Ground-state bootstrap of a chain of quartic oscillators

On the whole of ℝ³, with ħ = 1, H = ½(p_x² + p_y² + p_z²) + V and
  V = 0.5(x² + y² + z²) + (x⁴ + y⁴ + z⁴) + 2[(x − y)² + (y − z)²].
Bound the ground energy E₀ on both sides.

Bounds, including derived ones, are rounded outwards (lower ones down, upper ones up). Widths and growth factors come from the printed numbers, and keep two significant digits.

Expanded, V = x⁴ + y⁴ + z⁴ + 2.5x² − 4xy + 4.5y² − 4yz + 2.5z². The ground state is invariant under (x, y, z) → (−x, −y, −z) and (x, z) → (z, x). The partial derivatives of V are
  V_x = 4x³ + 5x − 4y
  V_y = 4y³ − 4x + 9y − 4z
  V_z = 4z³ − 4y + 5z
Stationarity, ⟨[H, O]⟩ = 0, gives
  O = xp_x: ⟨p_x²⟩ = 4⟨x⁴⟩ + 5⟨x²⟩ − 4⟨xy⟩
  O = yp_y: ⟨p_y²⟩ = 4⟨y⁴⟩ − 4⟨xy⟩ + 9⟨y²⟩ − 4⟨yz⟩
  O = xp_y − yp_x: −4⟨x³y⟩ + 4⟨xy³⟩ − 4⟨x²⟩ + 4⟨xy⟩ − 4⟨xz⟩ + 4⟨y²⟩ = 0
  O = yp_z − zp_y: −4⟨y³z⟩ + 4⟨yz³⟩ + 4⟨xz⟩ − 4⟨y²⟩ − 4⟨yz⟩ + 4⟨z²⟩ = 0
So E₀ = ⟨ε⟩, with ε = 3x⁴ + 3y⁴ + 3z⁴ + 5x² − 8xy + 9y² − 8yz + 5z².

Every state has ⟨O†O⟩ ≥ 0, and the ground state also has ⟨O†[H, O]⟩ ≥ 0, as O cannot lower its energy. For O = ∂_x + W, with a polynomial W, these are ⟨P⟩ ≥ 0 and ⟨N⟩ ≥ 0, where
  P = xV_x + W² − W_x, N = ½V_xx − 2WV_x + 0.5|∇W|², and likewise in the other variables.

From below:
  O = ∂_x + 2.3x − 0.78y − 0.13z: P₁ = 4x⁴ + 10.29x² − 7.588xy − 0.598xz + 0.6084y² + 0.2028yz + 0.0169z² − 2.3
  O = ∂_y − 0.78x + 2.9y − 0.78z: P₂ = 4y⁴ + 0.6084x² − 8.524xy + 1.2168xz + 17.41y² − 8.524yz + 0.6084z² − 2.9
  O = ∂_z − 0.13x − 0.78y + 2.3z: P₃ = 4z⁴ + 0.0169x² + 0.2028xy − 0.598xz + 0.6084y² − 7.588yz + 10.29z² − 2.3
  ε − 0.5P₁ − 0.5P₂ − 0.5P₃ = x⁴ + y⁴ + z⁴ − 0.45765x² − 0.0454xy − 0.0104xz − 0.3134y² − 0.0454yz − 0.45765z² + 3.75
This equals 3.59 + vᵀGv, where the positive pivots of G's Gaussian elimination show that it is a sum of squares:
  v = (z², yz, y², xz, xy, x², 1), G = [1, 0, −0.06, 0, 0.04, −0.05, −0.228825; 0, 0.12, 0, −0.04, −0.012, 0.04, −0.0227; −0.06, 0, 1, 0.012, 0, −0.06, −0.1567; 0, −0.04, 0.012, 0.1, −0.04, 0, −0.0052; 0.04, −0.012, 0, −0.04, 0.12, 0, −0.0227; −0.05, 0.04, −0.06, 0, 0, 1, −0.228825; −0.228825, −0.0227, −0.1567, −0.0052, −0.0227, −0.228825, 0.16], pivots ≈ 1.0, 0.12, 1.0, 0.087, 0.095, 0.98, 0.0099
Hence E₀ ≥ 3.59.

From above:
  O = ∂_x + 3x + 0.16z: N₄ = −24x⁴ − 1.28x³z − 24x² + 24xy − 1.6xz + 1.28yz + 7.0128
  O = ∂_y + 3.6y: N₅ = −28.8y⁴ + 28.8xy − 58.8y² + 28.8yz + 10.98
  O = ∂_z + 0.16x + 3z: N₆ = −1.28xz³ − 24z⁴ + 1.28xy − 1.6xz + 24yz − 24z² + 7.0128
  −ε − 0.18N₄ − 0.15N₅ − 0.18N₆ = 1.32x⁴ + 0.2304x³z + 0.2304xz³ + 1.32y⁴ + 1.32z⁴ − 0.68x² − 0.8704xy + 0.576xz − 0.18y² − 0.8704yz − 0.68z² − 4.171608
This equals −4.64 + vᵀGv:
  v = (z², yz, y², xz, xy, x², 1), G = [1.32, 0, −0.37, 0.1152, 0.47, −0.35, −0.34; 0, 0.74, 0, −0.47, 0.59, 0.47, −0.4352; −0.37, 0, 1.32, −0.59, 0, −0.37, −0.09; 0.1152, −0.47, −0.59, 0.7, −0.47, 0.1152, 0.288; 0.47, 0.59, 0, −0.47, 0.74, 0, −0.4352; −0.35, 0.47, −0.37, 0.1152, 0, 1.32, −0.34; −0.34, −0.4352, −0.09, 0.288, −0.4352, −0.34, 0.468392], pivots ≈ 1.3, 0.74, 1.2, 0.14, 0.046, 0.25, 0.019
Hence E₀ ≤ 4.64.

Give weight 1 to x, y and z and weight 2 to each momentum. Both conditions, for all O up to a total weight, and stationarity, for products of two such O, form a semidefinite program in the moments. Its least and greatest ⟨H⟩ bound E₀, and its duals are checked exactly. The width between the bounds is relative to the zero-point energy, E₀ − min V ≈ 3.88.

constraints | free moments | lower | upper | width | seconds
⟨V⟩ with position moments only | 13 | 0 | none | — | 0.04
weight 2, without ⟨O†[H, O]⟩ ≥ 0 | 12 | 3.61 | none | — | 0.05
weight 2 (13 operators) | 12 | 3.61 | 4.30 | 0.18 | 0.08
weight 3 (32 operators) | 32 | 3.87617 | 3.891 | 0.0038 | 0.2
weight 4 (71 operators) | 65 | 3.8769366 | 3.876995 | 1.5×10⁻⁵ | 1
weight 5 (140 operators) | 129 | 3.87693893 | 3.87693897 | 1.0×10⁻⁸ | 9

Trial states give E₀ ≤ 4.052 (Hartree product) and E₀ ≤ 3.87693894 (24 oscillator states a variable). The bootstrap's upper bound passes the first at weight 3.

With constraints left out at weight 3, each bound's distance from the opposite end of the best interval, [3.87693893, 3.87693894], grows by the factor in brackets:

restriction | lower | upper
momenta appear in no product | 3.8734 (×4.6) | 4.12 (×17)
no O above weight 2 mixes variables | 3.8738 (×4.1) | 3.897 (×1.4)
no O above weight 2 mixes three variables | 3.87616 (×1.0) | 3.891 (×1.0)
⟨O†O⟩ only without momenta | 2.48 (×1800) | 4.15 (×19)
⟨O†O⟩ only to weight 2 | 3.61 (×350) | 4.30 (×30)

The same constraints bound other means. The further columns are uncertified.

mean of | certified at weight 3 | a loose optimum at weight 2, without ⟨O†[H, O]⟩ ≥ 0 | Hartree product state
x² | [0.2033, 0.2065] | 0.24 | 0.19
y² | [0.1782, 0.1805] | 0.21 | 0.15
xy | [0.0488, 0.0511] | 0.075 | 0 within 10⁻⁴
xz | [0.0195, 0.0221] | 0.039 | 0 within 10⁻⁴
x⁴ | [0.1199, 0.1244] | 0.060 | 0.10
p_x² | [1.3101, 1.3188] | 1.16 | 1.34

The covariance of x and y is in [0.0488, 0.0511], so they are correlated. O = x + 0.99y + z − 0.06x³ − 0.06x²y − 0.02x²z − 0.02xz² − 0.06yz² − 0.06z³ has zero mean, ⟨O[H, O]⟩ ≤ 1.3785 and ⟨O²⟩ ≥ 0.7516, so E₁ − E₀ ≤ 1.835 (diagonalization gives 1.791). The variance of y is at least 0.178, so the dipole sum rule makes its polarizability at least 4 × 0.178² ≥ 0.126.